14 + 8 unequal charges on the sphere S² with the Yukawa repulsion exp(−2r)/r

22 classical particles lie on the unit sphere in ℝ³: 14 of kind A with charge q = 1 and 8 of kind B with charge q = 2. A pair at chord distance r has the energy qq′ times exp(−2r)/r. Enclose the lowest total energy E₀.

Bounds are rounded outwards (lower ones down, upper ones up). Unless stated otherwise, gaps come from the printed bounds.

Write exp(−2r)/r as f(t), with t = x·y = 1 − r²/2. The zonal polynomials of S² are P₁ = t, P₂ = (3t² − 1)/2, P₃ = (5t³ − 3t)/2, P₄ = (35t⁴ − 30t² + 3)/8, … By the addition theorem, Σ_ij z_i z_j P_k(t_ij) ≥ 0 for any weights z.

First take z = q. Then any h = Σ c_k P_k ≤ f with c₁, c₂, … ≥ 0 gives E₀ ≥ [900c₀ − 46h(1)]/2, as Σq = 30 and Σq² = 46. That is the Delsarte–Yudin problem for M = 450/23 ≈ 19.565 equal particles. If their low multipoles vanished, a particle's partners would have Σ t^j = M⟨t^j⟩ − 1, with the uniform average ⟨t^j⟩, that is −1, 5.5217, −1, 2.913, −1, 1.795, … The best h of degree m touches f at the nodes t of their Gauss or Radau rule, with weights w, and proves 23 Σ w f. The table uses the unrounded t and w.
m | t (w) | f(t) | lower bound
1 | −0.054 (18.57) | 0.03776 | 16.1
2 | −1 (4.6), 0.257 (13.97) | 0.009158, 0.07171 | 24.0
3 | −0.607 (9.11), 0.479 (9.46) | 0.01546, 0.1270 | 30.87
4 | −1 (1.99), −0.349 (9.23), 0.572 (7.35) | 0.009158, 0.02278, 0.1701 | 34.02
5 | −0.802 (4.78), −0.112 (7.88), 0.630 (5.9) | 0.01182, 0.03395, 0.2084 | 35.74
6 | −1 (0.95), −0.661 (5.25), −0.011 (6.96), 0.648 (5.41) | 0.009158, 0.01432, 0.04089, 0.2227 | 36.16

A single h touches f at the same t for all pairs, whatever their charges. Instead give pairs of the kinds a and b their own h_ab = c_ab + Σ G_k[a, b] P_k ≤ f. If the matrices G_k are positive semidefinite, each multipole term T_k = ½ Σ_ij q_i q_j G_k[a_i, a_j] P_k(t_ij) is nonnegative, and E is a constant plus Σ_pairs qq′(f − h_ab) + Σ T_k. A certificate of degree 4, checked in interval arithmetic, is
h_AA = 0.11155 + 0.2287 P₁ + 0.2018 P₂ + 0.1333 P₃ + 0.0578 P₄
h_AB = 0.10795 + 0.2079 P₁ + 0.1746 P₂ + 0.1041 P₃ + 0.0386 P₄
h_BB = 0.10285 + 0.189 P₁ + 0.1511 P₂ + 0.0816 P₃ + 0.0258 P₄
The G_k pass an exact positivity test, with determinants 1.9×10⁻⁶, 6.8×10⁻⁶, 4.0×10⁻⁵, 1.3×10⁻⁶. The constant is qq′c_ab for each pair, less ½q² Σ_k G_k[a, a] for each particle:
E₀ ≥ 91 × 0.11155 + 224 × 0.10795 + 112 × 0.10285 − 7 × 0.6216 − 16 × 0.4475 = 34.33985.

Semidefinite programs give the best certificates. The middle columns are the dual optimum's nearest shell with at least 0.05 partners, as t (partners), and are uncertified.
degree | A around A | A around B | B around B | lower bound | seconds
1 | −0.018 (13) | −0.052 (14) | −0.086 (7) | 16.1 | 0.08
2 | 0.307 (10.3) | 0.26 (10.01) | 0.211 (5.58) | 24.0 | 0.1
4 | 0.642 (5.82) | 0.574 (4.68) | 0.5 (3.45) | 34.36 | 0.2
6 | 0.747 (3.38) | 0.651 (3.92) | 0.545 (2.55) | 36.927 | 0.3
8 | 0.752 (2.4) | 0.664 (4.81) | 0.551 (1.52) | 37.120 | 0.4
13 | 0.751 (2.06) | 0.667 (5.2) | 0.566 (1.01) | 37.1621 | 0.7
22 | 0.751 (2.07) | 0.667 (5.19) | 0.566 (1.02) | 37.1623 | 1.4

The best of 800 numerical descents (point group C1) has its nearest pairs in these ranges (up to four in a row).
pairs | t (partners) | energy of all such pairs
A around A | 0.79 to 0.7 (2.57), 0.61 (0.14), 0.47 (0.14), 0.34 (0.43) | 9.163614
A around B | 0.71 to 0.61 (4.25), 0.23 to 0.01 (3.5), −0.17 to −0.26 (1.5), −0.41 (0.13) | 20.851385
B around B | 0.59 to 0.56 (1.75), 0.07 to −0.1 (2.75), −0.31 (0.25), −0.54 to −0.56 (0.5) | 7.225303
So 37.1623 ≤ E₀ ≤ 37.2404. Relative to the upper bound, the gap is 2.9% with a single h of degree 6, and with matrices 57% at degree 1, 36% at 2, 7.7% at 4, 0.84% at 6, 0.32% at 8, 0.21% at 13 and 0.21% at 22.

From unrounded values, the last gap comes from f − h on AA pairs (27%), f − h on AB pairs (15%), T₈ (11%), T₇ (9%) and other terms, each no larger (38% in all). In the degree-22 certificate, the top eigenvectors of G₁, G₂, …, times the charges, weight a B 1.74, 1.62, 1.45, 1.24, 0.97, 0.6, 0.07, −0.95 times as much as an A, against the charge ratio 2.